Ising model on the half-garnet lattice: how to share the energy among clusters

The infinite half-garnet lattice has sites (3,0,−2), (2,1,0), (−2,3,0), (0,2,1), (1,0,2), (0,−2,3), repeated with periods (4,4,4), (4,−4,4) and (−4,4,4), with metric R² = x² + y² + z². Each site has a spin σ = ±1, and H = Σ J σᵢσⱼ − Σ h σᵢ, counting each pair once, with couplings labelled by symmetry class.

class | R² | example | pairs per site
1 | 6 | (2,1,0) to (0,2,1) | 2
2 | 20 | (2,1,0) to (−2,3,0) | 2
3 | 22 | (−2,3,0) to (1,0,2) | 2

Bound the ground-state energy per site, E₀, for (J₁, J₂, J₃, h) = (8, 1, 1, 5), (−4, 2, 3, 11) and (6, 6, 5, 5).

With spatial averages M = ⟨σ⟩ and C = ⟨σᵢσⱼ⟩, the energy per site is E = 2J₁C₁ + 2J₂C₂ + 2J₃C₃ − hM. If a cluster's energy ε averages to E over its symmetry images, then E₀ ≥ min ε. Equal shares divide each coefficient by the number of such terms in the cluster. Optimized shares, from a linear program, move weight between terms that are congruent under the lattice's symmetries. Consistent marginals also allow differences of congruent products that are not in H, which average to zero too. Every bound is checked exactly on all states. The clusters need not be nested, and a site's letter also stands for its value.

sites | cluster | terms in M, C₁, C₂, C₃ | states up to symmetry
5 | a (3,0,−2), b (4,2,−1), c (2,1,0), d (0,2,1), e (1,0,2) | 5, 6, 2, 2 | 14
6 | a (3,0,−2), b (2,1,0), c (−2,3,0), d (0,2,1), e (1,0,2), f (0,−2,3) | 6, 6, 3, 3 | 24
7 | a (3,0,−2), b (4,2,−1), c (2,1,0), d (−2,3,0), e (0,2,1), f (1,0,2), g (−1,4,2) | 7, 9, 4, 4 | 72
9 | a (3,0,−2), b (4,2,−1), c (2,1,0), d (−2,3,0), e (0,2,1), f (1,0,2), g (−1,4,2), k (0,−2,3), l (2,−1,4) | 9, 12, 6, 6 | 104
11 | a (3,0,−2), b (−4,2,−1), c (4,2,−1), d (2,1,0), e (−2,3,0), f (6,3,0), g (0,2,1), k (1,0,2), l (−1,4,2), m (0,−2,3), o (2,−1,4) | 11, 14, 8, 8 | 1056

The 5-site cluster can be checked by hand. The table below lists its states up to symmetry, with their sums of the terms in M, C₁, C₂, C₃, and their energies.
For (8, 1, 1, 5), equal shares for (M, C₁, C₂, C₃) are (−1, 8/3, 1, 1), which gives ε₁ ≥ −19/3. Adding (1/6)(a + b + d + e) − (2/3)c − (5/9)(ab + de) + (5/18)(ac + bc + cd + ce), which averages to 0, gives ε₁′ ≥ −53/9.
For (−4, 2, 3, 11), equal shares are (−11/5, −4/3, 2, 3), which gives ε₂ ≥ −223/15. Adding −(11/20)(a + b + d + e) + (11/5)c + (3/2)(ab + de) − (3/4)(ac + bc + cd + ce), which averages to 0, gives ε₂′ ≥ −29/3.
For (6, 6, 5, 5), equal shares are (−1, 2, 6, 5), which gives ε₃ ≥ −19. Adding −(1/4)(a + b + d + e) + c + 3(ab + de) − (3/2)(ac + bc + cd + ce), which averages to 0, gives ε₃′ ≥ −12.

abcde | sums of its terms | 3ε₁ | 9ε₁′ | 15ε₂ | 3ε₂′ | ε₃ | 2ε₃′
+++++ | 5, 6, 2, 2 | 45 | 135 | −135 | −27 | 29 | 58
++++− | 3, 2, 0, 0 | 7 | 23 | −139 | −29 | 1 | −3
+++−− | 1, 2, −2, −2 | 1 | −13 | −223 | −29 | −19 | −24
++−++ | 3, −2, 2, 2 | −13 | −47 | 91 | 23 | 15 | 50
++−+− | 1, −2, 0, 0 | −19 | −53 | 7 | −4 | −5 | −7
++−−− | −1, 2, −2, −2 | 7 | 17 | −157 | −29 | −17 | −24
+−++− | 1, −2, −2, 2 | −19 | −53 | 37 | 5 | −7 | −24
+−+−+ | 1, −2, 2, −2 | −19 | −53 | −23 | −7 | −3 | −16
+−+−− | −1, −2, 0, 0 | −13 | −53 | 73 | 29 | −3 | 3
+−−+− | −1, −2, −2, 2 | −13 | −23 | 103 | 5 | −5 | −24
+−−−+ | −1, −2, 2, −2 | −13 | −23 | 43 | −7 | −1 | −16
+−−−− | −3, 2, 0, 0 | 25 | 83 | 59 | 4 | 7 | 7
−−+−− | −3, −2, 2, 2 | 5 | −17 | 289 | 89 | 21 | 70
−−−−− | −5, 6, 2, 2 | 75 | 225 | 195 | 39 | 39 | 78

For (8, 1, 1, 5), take σ = −1 only where 2x − y − z ≡ 0, 7, 9, 11, 15, 19, 21 mod 24 (18-site cell). Its moments (M, C₁, C₂, C₃) are (1/9, −1/3, 0, 0), so E₀ ≤ −53/9. The table gives a lowest state of each cluster under equal shares, and its lower bounds. Gaps, in brackets, are relative to the ordering energy (a uniformly random configuration’s energy minus this one’s), 53/9. Consistent marginals gain nothing over optimized shares on these clusters.

sites | lowest state | equal | optimized
5 | ++−+− | −19/3 (7.5%) | −53/9
6 | +−+−+− | −28/3 (58%) | −20/3 (13%)
7 | ++−+−++ | −157/21 (27%) | −53/9
9 | ++−++−−++ | −7 (19%) | −53/9
11 | +++−−−+−+++ | −1189/154 (31%) | −53/9

So E₀ = −53/9. On 5 sites equal shares pick ++−+−, which, averaged over the cluster's symmetries, gives ⟨c⟩ = −1 but ⟨a⟩ = 1/2, although these are congruent.

For (−4, 2, 3, 11), take σ = −1 only where 3x + 4z ≡ 0, 1, 5, 10, 12, 14, 19, 23 mod 24 (36-site cell). Its moments are (1/3, 1/3, −1/3, −1/3), so E₀ ≤ −29/3. Gaps, in brackets, are relative to the ordering energy, 29/3. Consistent marginals gain nothing over optimized shares on these clusters.

sites | lowest state | equal | optimized
5 | +++−− | −223/15 (54%) | −29/3
6 | +−+−−+ | −10 (3.4%) | −49/5 (1.4%)
7 | ++−+−−+ | −785/63 (29%) | −29/3
9 | ++−+−−+++ | −41/3 (41%) | −29/3
11 | +++−++−−+++ | −92/7 (36%) | −29/3

So E₀ = −29/3. On 5 sites equal shares pick +++−−, which gives ⟨ac⟩ = 0 but ⟨ab⟩ = 1.

For (6, 6, 5, 5), take σ = −1 only where x + y − z ≡ 1 mod 4 (6-site cell). Its moments are (0, 0, −1, 0), so E₀ ≤ −12. Gaps, in brackets, are relative to the ordering energy, 12. Consistent marginals gain nothing over optimized shares on these clusters.

sites | lowest state | equal | optimized
5 | +++−− | −19 (58%) | −12
6 | +−+−−+ | −22 (83%) | −87/7 (3.6%)
7 | ++−+−−+ | −449/21 (78%) | −12
9 | ++−+−−+++ | −71/3 (97%) | −12
11 | +−+−+−−−+++ | −1399/77 (51%) | −12

So E₀ = −12.

The linear programs for the two largest clusters took 0.05 s on 9 sites and 1 s on 11 sites.